Smearing bounds for a quantum plasma of three species

Point charges Z fill space on a rigid background of charge density −3/(4πr_s³), with Coulomb forces, in Hartree units. We bound the ground-state energy per particle, ε, at r_s = 0.06, 0.4, 4 and 15.

Species | Fixed share | Z | Mass | Statistics
A | 0.3 | 1 | 1 | Fermi, four flavours
B | 0.5 | 2 | 2 | Fermi, two flavours
C | 0.2 | 3 | 5 | Bose

Bounds are rounded outwards (lower ones down, upper ones up) unless marked ≈, and each species' trial energy is rounded up. Gaps come from the printed numbers.

Following Lieb and Narnhofer, smear each charge over a radius R, with a share Q(y) of it within yR. By Newton's theorem that lowers the repulsion, and with the self-energies Z²α/R added the electrostatic energy is positive. Here α = (1 + ∫₀¹Q²/y² dy)/2. The background costs ZβR²/(2r_s³) more, with β = ∫₀¹y² dQ. The best R = r_s∛(Zα/β) bounds the potential energy by −cZ^(5/3)/r_s, where c = (3/2)∛(α²β).

(a) The density ∝ y³(1 + y)(1 − y³) has Q = (105/62)y⁶ + (45/31)y⁷ − (35/31)y⁹ − (63/62)y¹⁰, so Q²/y² = (11025/3844)y¹⁰ + (4725/961)y¹¹ + (2025/961)y¹² − (3675/961)y¹³ − (12915/1922)y¹⁴ − (2835/961)y¹⁵ + (1225/961)y¹⁶ + (2205/961)y¹⁷ + (3969/3844)y¹⁸. Then 2α = 1 + 11025/42284 + 1575/3844 + 2025/12493 − 525/1922 − 861/1922 − 2835/15376 + 1225/16337 + 245/1922 + 3969/73036 = 840774613/710202064, and β = 315/248 + 35/31 − 315/341 − 105/124 = 1715/2728. So ∛(α/β) = 0.9801 and c ≤ 0.9059.

(b) The density ∝ (1 + 5y³)(1 − y³)/y² has Q = (7/9)y + (7/9)y⁴ − (5/9)y⁷, so Q²/y² = 49/81 + (98/81)y³ − (7/27)y⁶ − (70/81)y⁹ + (25/81)y¹². Then 2α = 1 + 49/81 + 49/162 − 1/27 − 7/81 + 25/1053 = 47/26, and β = 7/27 + 14/27 − 35/81 = 28/81. So ∛(α/β) = 1.378 and c ≤ 0.9842.

(c) The density ∝ (1 + 3y³)(1 − y⁴)/y² has Q = (40/47)y + (30/47)y⁴ − (8/47)y⁵ − (15/47)y⁸, so Q²/y² = 1600/2209 + (2400/2209)y³ − (640/2209)y⁴ + (900/2209)y⁶ − (1680/2209)y⁷ + (64/2209)y⁸ − (900/2209)y¹⁰ + (240/2209)y¹¹ + (225/2209)y¹⁴. Then 2α = 1 + 1600/2209 + 600/2209 − 128/2209 + 900/15463 − 210/2209 + 64/19881 − 900/24299 + 20/2209 + 15/2209 = 2882786/1530837, and β = 40/141 + 20/47 − 40/329 − 12/47 = 328/987. So ∛(α/β) = 1.415 and c ≤ 0.9982.

The uniform ball has α = β = 3/5 and c = 9/10, the best of these. Here ⟨Z^(5/3)⟩ = 0.3 + 0.5 × 3.1748 + 0.2 × 6.2403 = 3.1355, which one radius for all would raise to ∛(⟨Z²⟩²⟨Z⟩) = ∛(4.1² × 1.9) = 3.1728. Ideal Fermi seas bound the kinetic energy by (0.3 × 0.20335 + 0.5 × 0.22688)/r_s² ≈ 0.17445/r_s². From above, fermions take the best of a Fermi sea, a polarized one and a polarized determinant of Gaussians on a bcc lattice while bosons take a Bogoliubov state or a bcc crystal of Gaussians. The species are either mixed but independent, or apart in neutral domains, and the table has each one's energy per particle.

r_s | 0.06 | 0.4 | 4 | 15
ε ≥, uniform balls of one radius | 0.86 | −6.049 | −0.7030 | −0.1896
ε ≥, (a) | 1.11 | −6.011 | −0.6993 | −0.1886
ε ≥, (b) | −2.98 | −6.625 | −0.7606 | −0.2050
ε ≥, (c) | −3.71 | −6.735 | −0.7716 | −0.2079
ε ≥, uniform balls with R ∝ ∛Z | 1.42 | −5.965 | −0.6946 | −0.1874
A mixed | 53.21 (sea) | 0.780 (sea) | −0.0462 (crystal) | −0.0220 (crystal)
B mixed | 43.45 (sea) | −1.518 (sea) | −0.4377 (crystal) | −0.1343 (crystal)
C mixed | −23.83 (Bogoliubov) | −6.932 (crystal) | −0.8701 (crystal) | −0.2425 (crystal)
ε ≤, mixed | 32.93 | −1.911 | −0.4067 | −0.1222
A apart | 187.30 (sea) | 3.442 (sea) | −0.0474 (sea) | −0.0340 (crystal)
B apart | 72.44 (sea) | −1.461 (sea) | −0.5235 (crystal) | −0.1637 (crystal)
C apart | −34.30 (Bogoliubov) | −9.375 (crystal) | −1.2524 (crystal) | −0.3527 (crystal)
ε ≤, apart | 85.55 | −1.572 | −0.5264 | −0.1625
best gap/(0.9⟨Z^(5/3)⟩/r_s) | 67% | 57% | 24% | 13%

With each species in its own neutral domain, the kinetic bound becomes 0.38284/r_s², so ε ≥ 59.31 at r_s = 0.06. That exceeds the upper bound, so there they don't separate in that way.